Boundary terms in a cluster bound for the extended Hubbard model on the triangular lattice at n = 7/4

Spin-½ electrons move on an infinite two-dimensional lattice. The bond vectors, in the lattice basis, are (1,0), (0,1), (1,1). Each site has six bonds.

  H = Σ_bonds [−t T_ij + V n_i n_j] + Σ_sites U d_i,

with T_ij = Σ_σ (c†_iσ c_jσ + h.c.), n_i = n_i↑ + n_i↓ and d_i = n_i↑ n_i↓. Here t = 1, V = 1 and U = 2. There are n = 7/4 electrons per site, and e is the ground-state energy per site.

Take the cluster 00 01 10 11 12 21, with sites numbered 1 to 6 in that order. Sites are named by position, so 10 is the site at (1,0). Which equalities between the means of equivalent operators raise its lower bound on e most, starting from equal weights?

Bounds are rounded outwards (lower ones down, upper ones up). Gaps and percentages come from the printed numbers.

Averaging a ground state over the lattice's symmetries keeps its energy and gives equivalent terms equal means. So if a cluster operator h has the same total coefficient, for each type of term, as one cell of H − μ Σ n_i, then e − 1.75μ = ⟨h⟩, which is at least the lowest level λ of h over all sectors of particle number and Sᶻ. Each bound has its own best μ, and a cluster's means refer to a mixture of the lowest states of h with the right density. The cluster has the bonds 12 13 14 24 25 34 36 45 46. Equal weights give
  h = −(1/3)(T_12 + T_13 + T_14 + T_24 + T_25 + T_34 + T_36 + T_45 + T_46) + (1/3)(d_1 + d_2 + d_3 + d_4 + d_5 + d_6) + (1/3)(n_1 n_2 + n_1 n_3 + n_1 n_4 + n_2 n_4 + n_2 n_5 + n_3 n_4 + n_3 n_6 + n_4 n_5 + n_4 n_6) − μ[(1/6)(n_1 + n_2 + n_3 + n_4 + n_5 + n_6)],
and e ≥ 8.3120 at μ ≈ 21.42. The largest sector has 400 states. Some of the means that should agree are (uncertified)
  d_1 0.971, d_2 0.968, d_4 0.050, d_5 0.978;
  T_12 −0.062, T_14 0.401, T_24 0.422, T_25 −0.053, T_45 0.345;
  n_1 n_2 3.876, n_1 n_4 1.236, n_2 n_4 1.232, n_2 n_5 3.891, n_4 n_5 1.247;
  n_1 1.971, n_2 1.967, n_4 0.639, n_5 1.978.

Upper bounds come from trial states. Uncorrelated sites, filled at random so as to minimize just the on-site terms, have energy 10.6875. A Hartree–Fock state with no appreciable local spins and about equal densities on all sites gives e ≤ 10.0285. Separate strips holding 5/6 of the bonds, in matrix-product states of bond dimension 50, give e ≤ 10.0598. A gap is the distance from a lower bound to 10.0285, relative to the energy 10.6875 − 10.0285 = 0.6590 gained over the uncorrelated sites.

If operators F and G are equivalent in the lattice, a multiple of F − G may be added to h, and the best one forces ⟨F⟩ = ⟨G⟩. Below, operators are averaged over the permutations generated by (2 3)(5 6). We write S_i for the spin at i, X_ij = Σ_σ (c†_iσ c_jσ + h.c.) n_i,−σ and R_kij = c†_k↑ c†_k↓ (c_i↓ c_j↑ + c_j↓ c_i↑) + h.c. For the five types of operator whose means disagree most, among simple ones on up to three orbitals, imposing just the most violated relation gives
  n_1 n_2 n_5 − n_2 n_3 n_4, with mean 5.293: e ≥ 9.0347;
  n_2 n_5 − n_2 n_4, with mean 2.659: e ≥ 9.6801;
  n_2 d_5 − n_2 d_4, with mean 1.836: e ≥ 9.5742;
  n_5 − n_4, with mean 1.339: e ≥ 9.6905;
  n_2 T_34 − n_5 T_12, with mean 0.961: e ≥ 8.4021.
Each step below makes such trials and keeps the best, reoptimizing all coefficients. An arrow is a translation, and ~ another symmetry.
step | F | G | their sites | ⟨F⟩, ⟨G⟩ before | both after | lower bound | its rise as a share of the starting gap
1 | n_5 | n_4 | 12 → 11 | 1.978, 0.639 | 1.740 | 9.6905 | 80%
2 | n_2 T_46 | n_5 T_34 | 01 11 21 ~ 12 10 11 | 0.948, −0.629 | 0.232 | 9.7306 | 2.3%
3 | n_4 T_12 | n_2 T_14 | 11 00 01 ~ 01 00 11 | 1.244, 0.084 | 0.563 | 9.7769 | 2.7%
4 | T_25 | T_24 | 01 12 ~ 01 11 | 0.395, 0.148 | 0.246 | 9.7990 | 1.3%
5 | n_2 d_1 | n_5 d_4 | 01 00 → 12 11 | 1.371, 1.206 | 1.273 | 9.8023 | 0.2%
6 | n_1 T_56 | n_5 T_16 | 00 12 21 ~ 12 00 21 | −0.594, −0.762 | −0.696 | 9.8080 | 0.3%
7 | n_5 S_2·S_3 | n_2 S_1·S_6 | 12 01 10 ~ 01 00 21 | −0.052, −0.142 | −0.112 | 9.8099 | 0.1%
8 | n_1 n_4 n_5 | n_2 n_3 n_4 | 00 11 12 ~ 01 10 11 | 5.288, 5.049 | 5.169 | 9.8113 | 0.1%
9 | n_1 T_45 | n_2 T_13 | 00 11 12 ~ 01 00 10 | 0.459, 0.414 | 0.443 | 9.8131 | 0.1%
10 | X_45 | X_14 | 11 12 ~ 00 11 | 0.235, 0.207 | 0.216 | 9.8149 | 0.1%
11 | d_4 T_56 | d_4 T_23 | 11 12 21 ~ 11 01 10 | −0.420, −0.436 | −0.428 | 9.8153 | 0.02%
12 | R_415 | R_215 | 11 00 12 ~ 01 00 12 | 0.091, 0.068 | 0.077 | 9.8157 | 0.02%

Steps 2, 3, 5, 6, 7, 8, 9, 10, 11 and 12 bring in operators that h did not contain. Rounded to three decimals, the final certificate, at μ = 16.1, adds to h
  1.837(n_5 − n_4) − 0.061(n_2 T_46 − n_5 T_34) + 0.104(n_4 T_12 − n_2 T_14) + 0.428(T_25 − T_24) − 0.042(n_2 d_1 − n_5 d_4) + 0.026(n_1 T_56 − n_5 T_16) + 0.103(n_5 S_2·S_3 − n_2 S_1·S_6) − 0.019(n_1 n_4 n_5 − n_2 n_3 n_4) + 0.166(n_1 T_45 − n_2 T_13) + 0.171(X_45 − X_14) + 0.061(d_4 T_56 − d_4 T_23) + 0.041(R_415 − R_215).
With 0, 1, 2, … electrons the lowest levels are about 0.00, −4.98, −9.57, −11.73, −13.78, −15.44, −16.80, −17.39, −17.89, −18.22, −18.360, −18.361, −18.20. The proved minimum gives e ≥ −18.3609 + 16.1 × 1.75 = 9.8141. A separate certificate, not shown, has less rounded coefficients, and its own minimum over all particle numbers gives 9.8157.

Optimizing the weights of H's terms imposes 14 relations and gives 9.8150. Whole families, with P_ij = c†_i↑ c†_i↓ c_j↓ c_j↑ + h.c., Y_ij = Σ_σ (c†_iσ c_jσ + h.c.)(n_i,−σ − n_j,−σ)² and S_ij = ½ c†_i σ c_j + h.c. (σ being the Pauli matrices), add to that:
family | more relations | lower bound | share of that gap closed
+ d_k T_ij | 23 | 9.8201 | 2.4%
+ n_k T_ij | 23 | 9.8200 | 2.3%
+ S_k·S_ij | 23 | 9.8191 | 1.9%
+ R_kij | 23 | 9.8190 | 1.9%
+ X_ij | 13 | 9.8184 | 1.6%
+ Y_ij | 6 | 9.8176 | 1.2%
+ P_ij | 6 | 9.8168 | 0.8%
+ T_ij | 2 | 9.8164 | 0.7%
+ n_i n_j | 2 | 9.8163 | 0.6%
+ S_i·S_j | 6 | 9.8163 | 0.6%
+ n_i d_j | 13 | 9.8163 | 0.6%
+ d_i d_j | 6 | 9.8163 | 0.6%
+ n_k n_i n_j | 7 | 9.8163 | 0.6%
+ n_k S_i·S_j | 23 | 9.8163 | 0.6%
+ d_k S_i·S_j | 23 | 9.8163 | 0.6%
+ the families on up to two orbitals together | 54 | 9.8194 | 2.1%
The first eight families' largest mismatches at the optimized weights are d_2 T_36 0.166 against d_5 T_13 0.131; n_2 T_16 −0.838 against n_5 T_23 −0.879; S_5·S_13 0.085 against S_2·S_36 0.059; R_524 −0.003 against R_412 −0.024; X_15 −0.363 against X_23 −0.398; Y_23 −0.122 against Y_15 −0.151; P_24 0.018 against P_25 0.013; T_15 −0.439 against T_23 −0.459.

The gap 0.2091 of the bound 9.8194 splits among the terms of H by the difference of their uncertified means:
term | coefficient per site | mean in the bound | in the best trial state | part of the gap
d_i | 2 | 0.7635 | 0.7656 | 0.004
T_ij | −3 | 0.2451 | 0.2238 | 0.064
n_i n_j | 3 | 3.0093 | 3.0562 | 0.141

Result: 9.8201 ≤ e ≤ 10.0285, a gap of 32%. The lower bound comes from adding the family d_k T_ij, by a separate certificate that is not shown.